Seven s and d bosons between the U(5), O(6) and SU(3) limits: the lowest L = 0 level

In the interacting boson model of a nucleus, seven bosons occupy one s and five d states. With n_d the number of d bosons, d̃_m = (−1)^m d_(−m) and T_k = [d† × d̃] coupled to rank k,
H = 14 n_d − Q·Q, Q = d†s + s†d̃ − 0.2 (√7/2) T₂,
in units of the quadrupole strength. Bound E, the lowest energy with angular momentum L = 0.

After allowing for any numerical error, bounds are rounded outwards (lower ones down, upper ones up), and gaps come from the printed numbers. In the pair matrices, diagonal elements are rounded down, and the others away from zero.

Q = 0.8 Q′ + 0.2 Q″ mixes generators of O(6) and SU(3), so Q·Q = 0.8 Q′·Q′ + 0.2 Q″·Q″ − 0.28 T₂·T₂. In the labels σ of O(6) and τ of O(5), Q′·Q′ = σ(σ + 4) − τ(τ + 3), while Q″·Q″ = C/2 − 3L(L + 1)/8 with the SU(3) Casimir C = λ² + μ² + λμ + 3λ + 3μ, and T₂·T₂ = [4n_d(n_d + 5) − 4τ(τ + 3) + L(L + 1)]/14. So at L = 0, H = f − 0.8 σ(σ + 4) − 0.1 C, with f = 14.4 n_d + 0.08 n_d² + 0.72 τ(τ + 3), and E is at least the sum of the parts' minima. This L allows τ = 0, 3, 6 with n_d = τ, τ + 2, …, and f is least at n_d = 0, τ = 0. With σ ≤ 7 and C ≤ 14·17 (at λ = 14, μ = 0), E ≥ 0 − 61.6 − 23.8 ≥ −85.40. The first two parts both conserve τ, and together are tridiagonal in n_d, since σ(σ + 4) = 7·11 − P†P with P = d̃·d̃ − s². At τ = 0 the diagonal is (−28, −8.48, 24.48, 70.88) and the off-diagonal −0.8·(√420, √560, √324), with no eigenvalue below −38.93. Next, τ = 3 has none below 0.94 and τ = 6 none below 66.56. So E ≥ −38.93 − 23.8 ≥ −62.73.

H is also a sum over 21 pairs, once one-body terms are shared among 6 partners. On the pair states (s², d²) of spin 0, (sd, d²) of spin 2 and d² of spin 4, the pair Hamiltonian, rounded so that its lowest eigenvalues can only fall, is [−1.6667, −4.4722; −4.4722, 4.17], [−0.6784, 0.7484; 0.7484, 4.34] and 4.27, with lowest eigenvalues ≥ −4.0886, −0.7877 and 4.27. So E ≥ 21·(−4.0886) ≥ −85.87. Fixing ⟨L·L⟩ = 0 gives −63.92. That optimum is no state, since its unrounded moments give ⟨|d†s − s†d̃|²⟩ ≈ −18 and ⟨T₃·T₃⟩ ≈ −2.8.

Squares of one-body operators can't be negative, so they can be subtracted from H first, as can any multiple of L·L, which vanishes in this sector. The best choice, rounded, is O₁†·O₁ + 2.31 T₃·T₃ + 0.5094 L·L, with O₁ = −0.286 d†s + 0.7 s†d̃ + 0.136 (√7/2) T₂. The pair matrices become [−1.803, −3.5769; −3.5769, 14.4151], [−2.4538, 0.643; 0.643, 1.4433] and −2.5567, with lowest eigenvalues ≥ −2.5569, −2.5572 and −2.5567. So E ≥ 21·(−2.5572) ≥ −53.71. Unrounded, the bound is −53.70. Reoptimized, it falls to −55.87 without the squares of rank 2 and −54.15 without T₃·T₃, while any other one kind can be left out to these digits.

The lowest L = 0 states of the three symmetry limits, and diagonalization (72 states), give upper bounds. The relaxations' moments are uncertified.
source | bound on E | ⟨n_d⟩ | ⟨n_d²⟩ | ⟨Q·Q⟩
U(5) vibrator | ≤ −34.99 | 0 | 0 | 35.00
O(6) γ-soft rotor | ≤ −40.69 | 2.63 | 9.00 | 77.44
SU(3) rotor | ≤ −11.01 | 4.31 | 20.36 | 71.32
diagonalization | ≤ −52.74 | 1.08 | 2.72 | 67.81
with squares (30 ms) | ≥ −53.70 | 1.16 | 3.21 | 69.95
pairs and L·L (20 ms) | ≥ −63.92 | 1.12 | 7.81 | 79.53
So −53.70 ≤ E ≤ −52.74, with the lower bound from the unrounded squares, which aren't printed. Relative to the quadrupole energy 67.81, the gaps are 48% for the separate Casimirs, 15% for the tridiagonal bound, 16% for pairs with ⟨L·L⟩ fixed and 1.4% with squares.

Two lower bounds and the upper bound, for even L up to 8:
L | tridiagonal | with squares | E ≤
0 | −62.73 | −53.70 | −52.74
2 | −52.11 | −50.20 | −43.26
4 | −37.38 | −40.98 | −29.67
6 | −18.87 | −26.48 | −12.34
8 | 3.21 | −6.69 | 8.42
E(2) − E(0) lies between 2.54 and 10.44, and the ratio [E(4) − E(0)]/[E(2) − E(0)] between 1.56 and 9.09.